Choosing moments to bound the energy of a C₁₂H₁₂ non-Kekulé diradical with one square in the Hubbard model

The molecule is C₁₂H₁₂, with the SMILES [CH2]C(=C)C(=C)C(=C)C1=CC([CH2])=C1. Its 12 carbons, numbered in that order, have one π orbital each, and the 12 bonds are 1–2–3, 4–5, 6–7, 8–9–10–11, 2–4, 4–6, 6–8, 8–12 and 10–12. The Hamiltonian is H = −t Σ hᵢⱼ + U Σ nᵢ↑nᵢ↓, where hᵢⱼ = Σσ (c†ᵢσ cⱼσ + h.c.) hops along a bond. Here t = 1 and U = 6, so energies are in units of t.

E₀ is the lowest energy of this finite lattice model with 12 π electrons. Which of 10 families of constraints raise a lower bound on it most?

Bounds are rounded outwards (lower ones down, upper ones up), and in the table of candidates, shares between 1.5% and 2% are rounded down. Unless stated otherwise, gaps and percentages come from the printed numbers.

The Hückel levels are ±2.3633, ±1.9784, ±1.3346, ±0.7233, ±0.4431 and 0 (twice), so 12 free electrons leave an open shell, with two in the two orbitals at 0, at a total of −13.69. With the interaction, the best determinant found, which breaks spin symmetry with |n↑ − n↓| up to 0.95, gives E₀ ≤ −3.8114, and a Lanczos vector of spin 0 over 853,776 determinants gives E₀ ≤ −4.7482. Their difference, 0.9368, serves as the correlation energy.

A ground state makes the matrix ⟨A†B⟩ positive semidefinite for A, B in any list of operators, and has ⟨A†(Σnᵢ − 12)⟩ = 0, so the least ⟨H⟩ under these conditions is a lower bound. The first list has 1, cᵢσ, nᵢ, nᵢ↑nᵢ↓, cᵢ↑cᵢ↓, the spins Sᵢ and their adjoints. Averaging over spin rotations, particle–hole conjugation and the four permutations of the atoms that preserve H leaves 223 unknown moments, and the bound is −13.6855, which up to rounding is no better than dropping the interaction. No state has the optimal moments found. They make atom 2 empty, single and double with probabilities p₀ = 0.000, p₁ = 1.000 and p₂ = 0.000, for which Cauchy–Schwarz limits √(⟨h₁₂⟩² + ⟨h₂₃⟩² + ⟨h₂₄⟩²) to √(8p₁)(√p₀ + √p₂) = 0.00, yet they have √(1.319² + 1.319² + 0.710²) = 2.00.

At atom 2 the equations of motion are
  [c₂↑, H] = −c₁↑ − c₃↑ − c₄↑ + 6n₂↓c₂↑,
  [n₂↓c₂↑, H] = 6n₂↓c₂↑ − (n₂↓c₁↑ − S⁻₂c₁↓ + c†₁↓c₂↑c₂↓) − (n₂↓c₃↑ − S⁻₂c₃↓ + c†₃↓c₂↑c₂↓) − (n₂↓c₄↑ − S⁻₂c₄↓ + c†₄↓c₂↑c₂↓).
They suggest some of these 10 candidates, each taken together with adjoints, spin-rotated images and i ↔ j:
- Hubbard operators: nᵢ↓cᵢ↑ on the 12 atoms
- bond hops: c†ᵢσ cⱼσ′ on the 12 bonds
- bond pairs: cᵢσ cⱼσ′ on the 12 bonds
- spin-dressed electrons: Sᶻᵢcⱼ↑ + S⁻ᵢcⱼ↓ on the 12 bonds
- pair-dressed holes: c†ⱼ↓cᵢ↑cᵢ↓ on the 12 bonds
- electron triples: cᵢ↑cᵢ↓cⱼ↑ on the 12 bonds
- spin twists: Sᵢ×Sⱼ on the 12 bonds
- distant pair dressings: c†ₖ↓cᵢ↑cᵢ↓ on the 15 pairs i, k two bonds apart
- distant hops: c†ᵢσ cₖσ′ on the 15 pairs i, k two bonds apart
- three-site operators: the spin-½ parts of c†cc, one factor per atom, on the 17 connected triples

Each round tries every candidate left. The table gives the share of the remaining gap that it closes, and the best is kept. A row ends when its family is kept, and too large means over 3500 moments. Nothing tried in round 6 reaches 2%, so we stop there. Figures for sets whose bounds aren't printed use unrounded values.

candidate | round 1 | round 2 | round 3 | round 4 | round 5 | round 6
Hubbard operators | 86%
bond hops | 81% | 6% | 19% | 2% | 7% | 1%
bond pairs | 58% | 0% | 0% | 3% | 1.5% | 0.2%
spin-dressed electrons | 0% | 60%
pair-dressed holes | 55% | 5% | 1.7% | 12%
electron triples | 0% | 0% | 0% | 3% | 9%
spin twists | 0% | 0% | 38% | 0% | 0% | 0%
distant pair dressings | 0% | 1.7% | 1% | 7% | too large | too large
distant hops | 0% | 0% | 47% | 0.5% | 1% | 0.2%
three-site operators | 0% | 12% | 65%

round | added | moments | largest block | seconds for the kept set | E₀ ≥ | gap/correlation energy
1 | Hubbard operators | 290 | 20 | 0.08 | −6.0381 | 138%
2 | spin-dressed electrons | 507 | 38 | 0.2 | −5.2696 | 56%
3 | three-site operators | 2373 | 107 | 8.1 | −4.9310 | 20%
4 | pair-dressed holes | 3029 | 125 | 16 | −4.9091 | 17%
5 | electron triples | 3071 | 125 | 14 | −4.8941 | 16%

The spin-dressed electrons work together with the Hubbard operators: they raise the bound by under 0.001 in round 1, but by 0.7685 in round 2. Once the Hubbard operators are in, the gain from bond hops falls from 7.254 to 0.077. Leaving one family out of the final set multiplies its gap by 5.5 (Hubbard operators), 5.4 (spin-dressed electrons), 3.4 (three-site operators), 1.21 (pair-dressed holes) and 1.10 (electron triples).

Here are some uncertified moments of the optima found, beside the symmetry-averaged trial state's. Spin correlations are left out where the energy needn't fix them yet.

moment | round 1 | round 2 | round 5 | trial state
⟨n₁↑n₁↓⟩ | 0.030 | 0.032 | 0.033 | 0.032
⟨n₂↑n₂↓⟩ | 0.081 | 0.076 | 0.076 | 0.074
⟨n₄↑n₄↓⟩ | 0.075 | 0.074 | 0.075 | 0.072
⟨n₅↑n₅↓⟩ | 0.033 | 0.036 | 0.039 | 0.040
⟨n₆↑n₆↓⟩ | 0.077 | 0.075 | 0.076 | 0.073
⟨h₁₂⟩ | 0.900 | 0.824 | 0.794 | 0.795
⟨h₂₄⟩ | 0.716 | 0.632 | 0.574 | 0.513
⟨h₄₅⟩ | 0.934 | 0.930 | 0.948 | 0.974
⟨h₄₆⟩ | 0.735 | 0.646 | 0.600 | 0.530
⟨h₆₇⟩ | 0.925 | 0.908 | 0.910 | 0.956
⟨S₁·S₂⟩ | – | −0.443 | −0.396 | −0.400
⟨S₂·S₄⟩ | – | −0.300 | −0.196 | −0.160
⟨S₄·S₅⟩ | – | −0.527 | −0.519 | −0.542
⟨S₄·S₆⟩ | – | −0.304 | −0.206 | −0.172

The mean occupations per one-electron orbital, each rounded on its own, are:

level | round 1 | round 2 | round 5 | trial state
−2.3633 | 1.844 | 1.761 | 1.736 | 1.722
−1.9784 | 1.797 | 1.723 | 1.692 | 1.675
−1.3346 | 1.665 | 1.623 | 1.597 | 1.575
−0.7233 | 1.434 | 1.453 | 1.450 | 1.434
−0.4431 | 1.283 | 1.325 | 1.332 | 1.332
0.0000 | 1.000 | 1.000 | 1.000 | 1.000
0.4431 | 0.717 | 0.675 | 0.668 | 0.668
0.7233 | 0.566 | 0.547 | 0.550 | 0.566
1.3346 | 0.335 | 0.377 | 0.403 | 0.425
1.9784 | 0.203 | 0.277 | 0.308 | 0.325
2.3633 | 0.156 | 0.239 | 0.264 | 0.278

With the multipliers checked in interval arithmetic, the families kept give −4.8941 ≤ E₀ ≤ −4.7482. For other values of U, here is the bracket with the first list and Hubbard operators, and the share of it that one more family closes.

U | 1 | 2 | 4 | 8 | 16
E₀ ≤ | −11.185 | −9.172 | −6.390 | −3.732 | −1.967
E₀ ≥ | −11.506 | −9.858 | −7.558 | −4.978 | −2.830
bond hops | 1% | 4% | 6% | 6% | 4%
bond pairs | 0% | 0% | 0% | 0% | 0%
spin-dressed electrons | 66% | 63% | 60% | 60% | 62%
pair-dressed holes | 9% | 8% | 6% | 5% | 2%
electron triples | 0% | 0% | 0% | 0% | 0%
spin twists | 0% | 0% | 0% | 0% | 0%
distant pair dressings | 19% | 9% | 4% | 1% | 0.1%
distant hops | 0% | 0% | 0% | 0% | 0%
three-site operators | 14% | 14% | 13% | 10% | 5%